Spin-3/2 Ising model on the maple-leaf lattice, with J₁, J₁′, J₁″, h and D

The infinite maple-leaf lattice consists of the integer points (x, y) with x + 3y not divisible by 7, with metric R² = x² + xy + y². Each site has a doubled spin S = ±1 or ±3, and H = Σ J SᵢSⱼ + Σ D Sᵢ² − Σ h Sᵢ, counting each pair once, with couplings labelled by symmetry class.

class | R² | example | pairs per site
1 | 1 | (1,0) to (2,0) | 1
1′ | 1 | (1,0) to (0,1) | 1
1″ | 1 | (0,1) to (1,1) | 1/2

Bound the ground-state energy per site, E₀, for (J₁, J₁′, J₁″, h, D) = (3, −1, −3, 1, 2), (20, −19, −7, 97, 21), (12, 9, 10, 10, 12) and (5, 1, 3, 1, 3).

With spatial averages M = ⟨S⟩, Q = ⟨S²⟩ and C = ⟨SᵢSⱼ⟩, the energy per site is E = J₁C₁ + J₁′C₁′ + (1/2)J₁″C₁″ − hM + DQ. An inequality that holds in every state of a small cluster can be averaged over all the cluster's symmetry images. That makes it a linear constraint on these moments in any configuration, periodic or not. Below, a, b, c, … are the values on a cluster's sites, in order, and brackets give the classes of their pairs. Each step adds a constraint that the last optimum violates, and minimizes E again. The steps were picked from a wider search, with the final certificate known.

For (3, −1, −3, 1, 2), E = −M + 2Q + 3C₁ − C₁′ − (3/2)C₁″. Term by term, E ≥ −101/2 at the moments (M, Q, C₁, C₁′, C₁″) = (3, 1, −9, 9, 9).
On the site a (1,0), ⟨(a−2)²⟩ = 4 − 4M + Q ≥ 1, as the sum is odd, so L₁ = 3 − 4M + Q ≥ 0. It was −8 at the last optimum; now linear programming gives E ≥ −97/2 at (1, 1, −9, 9, 9).
On (0,1), (1,1) [in class 1″], (a−b+1)² ≥ 1 gives L₂ = Q − C₁″ ≥ 0. It was −8; now E ≥ −73/2 at (1, 1, −9, 9, 1).
On (1,0), (2,0) [in class 1], (a+b−1)² ≥ 1 gives L₃ = −2M + Q + C₁ ≥ 0. It was −10; now E ≥ −63/2 at (0, 9, −9, 9, 9).
On the equilateral triangle a (1,0), b (0,1), c (1,1) [ac in class 1; ab in 1′; bc in 1″], (a−b+c)² ≥ 1 gives L₄ = −1 + 3Q + 2C₁ − 2C₁′ − 2C₁″ ≥ 0. It was −28; now E ≥ −35/2 at (0, 9, −9, −5, 9).
On (1,0), (2,0), (1,1) [all pairs in class 1], (a+b+c−2)² ≥ 1 gives L₅ = 1 − 4M + Q + 2C₁ ≥ 0. It was −8; now E ≥ −31/2 at (−2, 9, −9, −5, 9).
On the sites of L₄, (a−2b+2c)² ≥ 1 gives L₆ = −1 + 9Q + 4C₁ − 4C₁′ − 8C₁″ ≥ 0. It was −8; now E ≥ −29/2 at (−2, 9, −9, −3, 7).
On the sites of L₅, ab + ac + bc ≥ −9 in all 4³ states, so L₇ = 3 + C₁ ≥ 0. It was −6; now E ≥ −11/2 at (1, 9, −3, 3, 7).
On the sites of L₄, −ab + ac − bc ≥ −9 in all 4³ states, so L₈ = 9 + C₁ − C₁′ − C₁″ ≥ 0. It was −4; now E ≥ −31/6 at (1/3, 19/3, −3, 1, 5).
The certificate is E + 31/6 = (5/24)L₄ + (1/4)L₅ + (1/8)L₆ + (3/2)L₇ + (1/12)L₈, in which no term is negative. From above, a search of periodic cells suggests S = −3 where x − 4y ≡ 1, 3, 4, 6, 12, 16 mod 21; S = +3 for 9, 10, 13, 15, 18, 19; otherwise S = +1 (18-site cell). Per cell SᵢSⱼ sums to −54 over 18, 18 over 18 and 45 over 9 pairs, which matches the optimum, so E₀ = −31/6.
Relative to the ordering energy (a uniformly random configuration’s energy minus this one’s), 10 + 31/6 = 91/6, the gap went 299%, 286%, 207%, 174%, 81%, 68%, 62%, 2.2%, 0, and dropping one constraint reopens it to 15% (L₄), 8.8% (L₅), 4.4% (L₆), 59% (L₇) or 2.2% (L₈). For general couplings the multipliers are (9J₁″ + 8D − 18J₁′ − 2h)/24 on L₄, h/4 on L₅, (2J₁′ − J₁″)/8 on L₆, (2J₁ + 2J₁′ − h)/2 on L₇ and (2h − 6J₁′ − 3J₁″ − 8D)/12 on L₈. Varying J₁′ alone, the proof holds for −3/2 ≤ J₁′ ≤ −5/6. Below −3/2 the structure is beaten by S = −3 where x − 4y ≡ 1, 4, 5, 16, 17, 20 mod 21; S = +3 for 2, 8, 10, 11, 13, 19; otherwise S = +1 (18-site cell), with moments (1/3, 19/3, −3, 5, 1).

For (20, −19, −7, 97, 21), E = −97M + 21Q + 20C₁ − 19C₁′ − (7/2)C₁″. With L₁ to L₈, E ≥ −513/2 at (3, 9, 1, 9, 1).
On the sites of L₃, (a+b−3)² ≥ 1 gives L₉ = 4 − 6M + Q + C₁ ≥ 0. It was −4; now E ≥ −1231/6 at (5/3, 19/3, −1/3, 9, −1/3).
On (1,0), (0,1) [in class 1′], (b−a+1)² ≥ 1 gives L₁₀ = Q − C₁′ ≥ 0. It was −8/3; now E ≥ −385/2 at (2, 9, −1, 9, −1).
On the sites of L₃, −3a − 3b + ab ≥ −9 in all 4² states, so L₁₁ = 9 − 6M + C₁ ≥ 0. It was −4; now E ≥ −285/2 at (3/2, 5, 0, 5, 2).
On the sites of L₅, (a+b+c−4)² ≥ 1 gives L₁₂ = 5 − 8M + Q + 2C₁ ≥ 0. It was −2; now E ≥ −851/6 at (5/3, 19/3, 1, 19/3, 11/3).
On the sites of L₄, 3a² + 3b² − 6ab + 2ac − 2bc ≥ 0 in all 4³ states, so L₁₃ = 3Q + C₁ − 3C₁′ − C₁″ ≥ 0. It was −8/3; now E ≥ −269/2 at (2, 5, 3, 5, 3).
On the sites of L₅, (a+b+c−6)² ≥ 1 gives L₁₄ = 35 − 36M + 3Q + 6C₁ ≥ 0. It was −4; now E ≥ −265/2 at (5/3, 19/3, 1, 19/3, 1).
The certificate is E + 265/2 = (17/2)L₁₀ + (25/2)L₁₁ + (1/2)L₁₂ + (7/2)L₁₃ + (1/2)L₁₄. Take S = −1 where x − 4y ≡ 1, 4, 5, 16, 17, 20 mod 21; otherwise S = +3 (18-site cell). Per cell SᵢSⱼ sums to 18 over 18, 114 over 18 and 9 over 9 pairs, which matches the optimum, so E₀ = −265/2.
Relative to the ordering energy, 105 + 265/2 = 475/2, the gap went 52%, 31%, 25%, 4.2%, 3.9%, 0.84%, 0, and dropping one constraint reopens it to 11% (L₁₀), 7.0% (L₁₁), 0.28% (L₁₂), 3.9% (L₁₃) or 0.84% (L₁₄). The simpler choice of S = +3 everywhere has moments (3, 9, 9, 9, 9), so the certificate's nonzero terms are L₁₂ = 8 and L₁₄ = 8, and it lies (1/2)·8 + (1/2)·8 = 8 above the lower bound.

For (12, 9, 10, 10, 12), E = −10M + 12Q + 12C₁ + 9C₁′ + 5C₁″. With L₁ to L₁₄, E ≥ −140 at (−1, 1, −3, −9, −9).
On the sites of L₁₀, (a+b+1)² ≥ 1 gives L₁₅ = 2M + Q + C₁′ ≥ 0. It was −10; now E ≥ −230/3 at (2/3, 23/3, −3, −9, −9).
On the sites of L₄, (a+b+c)² ≥ 1 gives L₁₆ = −1 + 3Q + 2C₁ + 2C₁′ + 2C₁″ ≥ 0. It was −20; now E ≥ −80/3 at (2/3, 23/3, −3, −9, 1).
On the sites of L₄, 3a² + 3b² + 6ab + 2ac + 2bc ≥ 0 in all 4³ states, so L₁₇ = 3Q + C₁ + 3C₁′ + C₁″ ≥ 0. It was −6; now E ≥ −16 at (1, 9, −3, −7, −3).
On a cluster of 4 sites, optimized weights (not listed), checked on all 4⁴ states, give L₁₈ = 27 − 60M + 33Q + 22C₁ + 30C₁′ + 20C₁″ ≥ 0. It was −72; now E ≥ −160/13 at (1/13, 69/13, −3, −55/13, −3/13).
On the sites of L₅, (a+b+c)² ≥ 1 gives L₁₉ = −1 + 3Q + 6C₁ ≥ 0. It was −40/13; now E ≥ −10 at (0, 19/3, −3, −5, −1).
The certificate is E + 10 = (13/6)L₇ + (1/4)L₁₆ + (7/6)L₁₇ + (1/6)L₁₈ + (3/4)L₁₉. Take S = −1 where x − 4y ≡ 1, 4, 16 mod 21; S = +1 for 10, 13, 19; S = −3 for 3, 6, 9, 12, 15, 18; otherwise S = +3 (18-site cell). Per cell SᵢSⱼ sums to −54 over 18, −90 over 18 and −9 over 9 pairs, which matches the optimum, so E₀ = −10.
Relative to the ordering energy, 60 + 10 = 70, the gap went 186%, 95%, 24%, 8.6%, 3.3%, 0, and dropping one constraint reopens it to 4.1% (L₇), 3.8% (L₁₆), 3.3% (L₁₇), 8.6% (L₁₈) or 3.3% (L₁₉). As C₁′ = −5 + (3/2)L₇ − (1/4)L₁₆ + (1/2)L₁₇ − (1/4)L₁₉, any configuration within ε of E₀ has −5 − ε ≤ C₁′ ≤ −5 + (9/13)ε.

For (5, 1, 3, 1, 3), E = −M + 3Q + 5C₁ + C₁′ + (3/2)C₁″. With L₁ to L₁₉, E ≥ −41/6 at (1/3, 19/3, −3, 3, −9).
On the sites of L₄, (a+2b+2c)² ≥ 1 gives L₂₀ = −1 + 9Q + 4C₁ + 4C₁′ + 8C₁″ ≥ 0. It was −16; now E ≥ −29/6 at (1/3, 19/3, −3, −1, −5).
On a cluster of 4 sites, optimized weights (not listed), checked on all 4⁴ states, give L₂₁ = 21 − 24M + 15Q + 12C₁ + 10C₁′ + 14C₁″ ≥ 0. It was −8; now E ≥ −9/2 at (0, 19/3, −3, −1, −5).
The certificate is E + 9/2 = (17/12)L₇ + (1/8)L₁₆ + (5/12)L₁₉ + (1/12)L₂₀ + (1/24)L₂₁. Take S = −1 where x − 4y ≡ 3, 6, 12 mod 21; S = +1 for 9, 15, 18; S = −3 for 2, 5, 8, 11, 17, 20; otherwise S = +3 (18-site cell). Per cell SᵢSⱼ sums to −54 over 18, −18 over 18 and −45 over 9 pairs, which matches the optimum, so E₀ = −9/2.
Relative to the ordering energy, 15 + 9/2 = 39/2, the gap went 12%, 1.7%, 0, and dropping one constraint reopens it to 9.7% (L₇), 2.1% (L₁₆), 20% (L₁₉), 6.8% (L₂₀) or 1.7% (L₂₁). For general couplings the multipliers are (12J₁ + 6J₁′ + 9J₁″ − 4h − 24D)/12 on L₇, (8J₁′ − 2J₁″ − h)/8 on L₁₆, (h + 8D − 6J₁′ − 3J₁″)/24 on L₁₉, (3J₁″ − 6J₁′ − h)/24 on L₂₀ and h/24 on L₂₁. Varying D alone, the proof holds for 7/4 ≤ D ≤ 89/24.

The searches whose results were kept took 0.7 s.